Freezing one spin at a time: a lower bound for the nonatetraenyl cation in the Hubbard model

The neutral parent is C₉H₁₁, with the SMILES [CH2]C=CC=CC=CC=C. Its nine carbons, numbered in that order, have one π orbital each, and the eight bonds are 1–2–…–9. The Hamiltonian is H = −t Σ hᵢⱼ + U Σ nᵢ↑nᵢ↓, where hᵢⱼ = Σσ (c†ᵢσ cⱼσ + h.c.) hops along a bond. Here t = 1 and U = 4, so energies are in units of t.

We bound E₀, the lowest energy of this finite lattice model with eight π electrons, from below using only 9×9 matrices.

Bounds are rounded outwards (lower ones down, upper ones up), unless marked “about”. Gaps and percentages come from the printed numbers.

The Hückel levels are ±1.902, ±1.618, ±1.176, ±0.618 and 0, so eight free electrons close a shell below a gap of 0.618. Minimizing the one-body part and the interaction separately gives about −10.63. From above, the best determinant found, which breaks spin symmetry with |n↑ − n↓| up to 0.87, gives −4.604 and a Lanczos vector of spin 0 over 15,876 determinants gives E₀ ≤ −5.932, a correlation energy of 1.328.

Every multiplet has a state with four electrons of each spin. Write H = H↑ + H↓, where H↑ has the up spins' one-body terms and half of the interaction. The down electrons don't move in H↑ (a Falicov–Kimball model), so its minimum is found by freezing them on four atoms, raising those by 2, and filling the lowest four levels. H↓ has the same minimum. There are 126 patterns, in 66 symmetry classes, and all were bounded in interval arithmetic in <0.01 s. These are the lowest eight and the highest two. A bond is cut if just one of its ends holds a frozen electron.

frozen on | equivalent patterns | bonds cut | moving electrons there | energy ≥
{1, 3, 7, 9} | 1 | 6 | 0.55 | −3.3685
{1, 3, 5, 9} | 2 | 6 | 0.55 | −3.3543
{1, 3, 5, 7} | 2 | 7 | 0.62 | −3.2621
{1, 3, 5, 6} | 2 | 5 | 0.57 | −3.2068
{1, 3, 4, 6} | 2 | 5 | 0.55 | −3.2049
{1, 3, 5, 8} | 2 | 7 | 0.63 | −3.1748
{1, 3, 7, 8} | 2 | 5 | 0.59 | −3.1732
{1, 5, 7, 8} | 2 | 5 | 0.58 | −3.1720
{1, 2, 3, 4} | 2 | 1 | 1.01 | −2.6281
{3, 4, 5, 6} | 2 | 2 | 0.92 | −2.6015

With {1, 3, 7, 9} frozen, the filled levels are −1.601, −0.902, −0.690 and −0.176, and the next is 1.094. Before rounding, the filled levels add up to the table's first energy, so E₀ ≥ 2×(−3.3685) = −6.7370. That closes 83% of the distance from −10.63 to the upper bound and leaves 61% of the correlation energy.

Nothing yet makes the frozen and the moving electrons share one density, as the two spins do at Sᶻ = 0 in any multiplet. Adding Σ wᵢ(nᵢ↑ − nᵢ↓) to H↑ and subtracting it from H↓ leaves H unchanged, and keeps the halves mirror images. A moving electron now pays wᵢ and a frozen one −wᵢ. The table gives mean densities per spin and atom for the pattern above, each rounded on its own, and tuned values of w, with w₁ = 0.

equivalent atoms | frozen | moving | trial state | w
1, 9 | 1 | 0.11 | 0.46 | 0
2, 8 | 0 | 0.79 | 0.47 | 0.11
3, 7 | 1 | 0.16 | 0.42 | 0.06
4, 6 | 0 | 0.70 | 0.44 | 0.08
5 | 0 | 0.46 | 0.41 | 0.07

lowest patterns now | bonds cut | filled levels' sum ≥ | Σw over the pattern | energy ≥
{1, 2, 4, 8} | 5 | −2.8655 | 0.3 | −3.1655
{1, 2, 4, 6} | 5 | −2.8887 | 0.27 | −3.1587
{1, 3, 4, 6} | 5 | −2.9372 | 0.22 | −3.1572
{2, 4, 5, 7} | 6 | −2.8347 | 0.32 | −3.1547
{1, 3, 5, 8} | 7 | −2.9136 | 0.24 | −3.1536
{1, 5, 7, 8} | 5 | −2.9129 | 0.24 | −3.1529

So E₀ ≥ 2×(−3.1655) = −6.3310, and the gap shrinks by 50%, to 30% of the correlation energy. For other U and electron numbers N the same steps give:

U | N | a lowest pattern at w = 0 | bonds cut | E₀ ≥ | with tuned w | E₀ ≤ (determinant)
−4 | 8 | {2, 4, 6, 8} | 8 | −21.541 | −21.219 | −19.779
0.5 | 8 | {1, 3, 7, 9} | 6 | −9.880 | −9.793 | −9.729
2 | 8 | {1, 3, 7, 9} | 6 | −8.171 | −7.876 | −7.061
8 | 8 | {1, 3, 7, 9} | 6 | −5.255 | −4.917 | −2.928
16 | 8 | {1, 3, 7, 9} | 6 | −4.152 | −3.959 | −2.244
4 | 6 | {1, 4, 9} | 4 | −7.788 | −7.358 | −5.828
4 | 10 | {2, 4, 5, 6, 8} | 6 | −2.737 | −2.331 | −0.604